Kambe's coupling scheme for a Heisenberg magnet on a graph of six sites and twelve bonds

Site i has spin sᵢ and spin vector Sᵢ (ħ = 1). Find the lowest eigenvalue E₀, and the fields h at which the magnetization jumps when −hΣᵢ Sᵢᶻ is added, for
  (a) H = 6S₁·S₄ + 6S₁·S₅ + 3S₁·S₆ + 6S₂·S₄ + 6S₂·S₅ + 3S₂·S₆ + 6S₃·S₄ + 6S₃·S₅ + 3S₃·S₆ − 2S₄·S₅ + 3S₄·S₆ + 3S₅·S₆, with all spins 1/2
  (b) H = S₁·S₄ + S₁·S₅ + S₁·S₆ + S₂·S₄ + S₂·S₅ + S₂·S₆ + S₃·S₄ + S₃·S₅ + S₃·S₆ + 2S₄·S₅ + S₄·S₆ + S₅·S₆, with all spins 1
  (c) H = S₁·S₄ + S₁·S₅ + 2S₁·S₆ + S₂·S₄ + S₂·S₅ + 2S₂·S₆ + S₃·S₄ + S₃·S₅ + 2S₃·S₆ − 2S₄·S₅ + 2S₄·S₆ + 2S₅·S₆, with all spins 1
  (d) H = 5S₁·S₄ + 5S₁·S₅ + 3S₁·S₆ + 5S₂·S₄ + 5S₂·S₅ + 3S₂·S₆ + 5S₃·S₄ + 5S₃·S₅ + 3S₃·S₆ + S₄·S₅ + 3S₄·S₆ + 3S₅·S₆, with all spins 1/2

(a) Let A = S₂ + S₃, B = S₁ + A, C = S₄ + S₅, D = B + C, S = D + S₆. Then
  H = −2S₄·S₅ + 6B·C + 3D·S₆ = −3B² − 4C² + (3/2)D² + (3/2)S² + 3/8.
These squares commute, a group of spin p has the square p(p + 1), and only the triangle rule ties their spins. For each spin of each group, keep the least sum of the terms within it, with the spins of its two parts that reach it:
  For A, spin 0 gives 0; 1 gives 0
  For B, spin 1/2 from (1/2, 0) gives −9/4; 3/2 from (1/2, 1) gives −45/4
  For C, spin 0 gives 0; 1 gives −8
  For D, spin 1/2 from (3/2, 1) gives −45/4 − 8 + 9/8 = −145/8; 3/2 from (3/2, 1) gives −45/4 − 8 + 45/8 = −109/8; 5/2 from (3/2, 1) gives −45/4 − 8 + 105/8 = −49/8
  For S, spin 0 from (1/2, 1/2) gives −145/8; 1 from (1/2, 1/2) gives −145/8 + 3 = −121/8; 2 from (3/2, 1/2) gives −109/8 + 9 = −37/8; 3 from (5/2, 1/2) gives −49/8 + 18 = 95/8

So E₀ = −145/8 + 3/8 = −71/4, at total spin 0. Every square is at its own optimum. The slopes of the lower convex hull of the last line are the fields: the magnetization jumps to 1 at h = 3, to 2 at h = 21/2 and to 3 at h = 33/2.

(b) With the same groups,
  H = 2S₄·S₅ + B·C + D·S₆ = −(1/2)B² + (1/2)C² + (1/2)S² − 5.
The least partial sums are
  For A, spin 0 gives 0; 1 gives 0; 2 gives 0
  For B, spin 0 from (1, 1) gives 0; 1 from (1, 0) gives −1; 2 from (1, 1) gives −3; 3 from (1, 2) gives −6
  For C, spin 0 gives 0; 1 gives 1; 2 gives 3
  For D, spin 0 from (0, 0) gives 0; 1 from (3, 2) gives −6 + 3 = −3; 2 from (3, 1) gives −6 + 1 = −5; 3 from (3, 0) gives −6; 4 from (3, 1) gives −6 + 1 = −5; 5 from (3, 2) gives −6 + 3 = −3
  For S, spin 0 from (1, 1) gives −3; 1 from (2, 1) gives −5 + 1 = −4; 2 from (3, 1) gives −6 + 3 = −3; 3 from (3, 1) gives −6 + 6 = 0; 4 from (3, 1) gives −6 + 10 = 4; 5 from (4, 1) gives −5 + 15 = 10; 6 from (5, 1) gives −3 + 21 = 18

So E₀ = −4 − 5 = −9, at total spin 1. Minimizing each square separately would give −11, 22% too low. The magnetization jumps to 2 at h = 1, to 3 at h = 3, to 4 at h = 4, to 5 at h = 6 and to 6 at h = 8.

(c) With the same groups,
  H = −2S₄·S₅ + B·C + 2D·S₆ = −(1/2)B² − (3/2)C² − (1/2)D² + S² + 2.
The least partial sums are
  For A, spin 0 gives 0; 1 gives 0; 2 gives 0
  For B, spin 0 from (1, 1) gives 0; 1 from (1, 0) gives −1; 2 from (1, 1) gives −3; 3 from (1, 2) gives −6
  For C, spin 0 gives 0; 1 gives −3; 2 gives −9
  For D, spin 0 from (2, 2) gives −3 − 9 = −12; 1 from (3, 2) gives −6 − 9 − 1 = −16; 2 from (3, 2) gives −6 − 9 − 3 = −18; 3 from (3, 2) gives −6 − 9 − 6 = −21; 4 from (3, 2) gives −6 − 9 − 10 = −25; 5 from (3, 2) gives −6 − 9 − 15 = −30
  For S, spin 0 from (1, 1) gives −16; 1 from (2, 1) gives −18 + 2 = −16; 2 from (3, 1) gives −21 + 6 = −15; 3 from (4, 1) gives −25 + 12 = −13; 4 from (5, 1) gives −30 + 20 = −10; 5 from (5, 1) gives −30 + 30 = 0; 6 from (5, 1) gives −30 + 42 = 12

So E₀ = −16 + 2 = −14, at total spin 0 or 1. Minimizing each square separately would give −28, 100% too low. The magnetization jumps to 2 at h = 1, to 3 at h = 2, to 4 at h = 3, to 5 at h = 10 and to 6 at h = 12.

(d) With the same groups,
  H = S₄·S₅ + 5B·C + 3D·S₆ = −(5/2)B² − 2C² + D² + (3/2)S² − 15/8.
The least partial sums are
  For A, spin 0 gives 0; 1 gives 0
  For B, spin 1/2 from (1/2, 0) gives −15/8; 3/2 from (1/2, 1) gives −75/8
  For C, spin 0 gives 0; 1 gives −4
  For D, spin 1/2 from (3/2, 1) gives −75/8 − 4 + 3/4 = −101/8; 3/2 from (3/2, 1) gives −75/8 − 4 + 15/4 = −77/8; 5/2 from (3/2, 1) gives −75/8 − 4 + 35/4 = −37/8
  For S, spin 0 from (1/2, 1/2) gives −101/8; 1 from (1/2, 1/2) gives −101/8 + 3 = −77/8; 2 from (3/2, 1/2) gives −77/8 + 9 = −5/8; 3 from (5/2, 1/2) gives −37/8 + 18 = 107/8

So E₀ = −101/8 − 15/8 = −29/2, at total spin 0. Every square is at its own optimum. The magnetization jumps to 1 at h = 3, to 2 at h = 9 and to 3 at h = 14.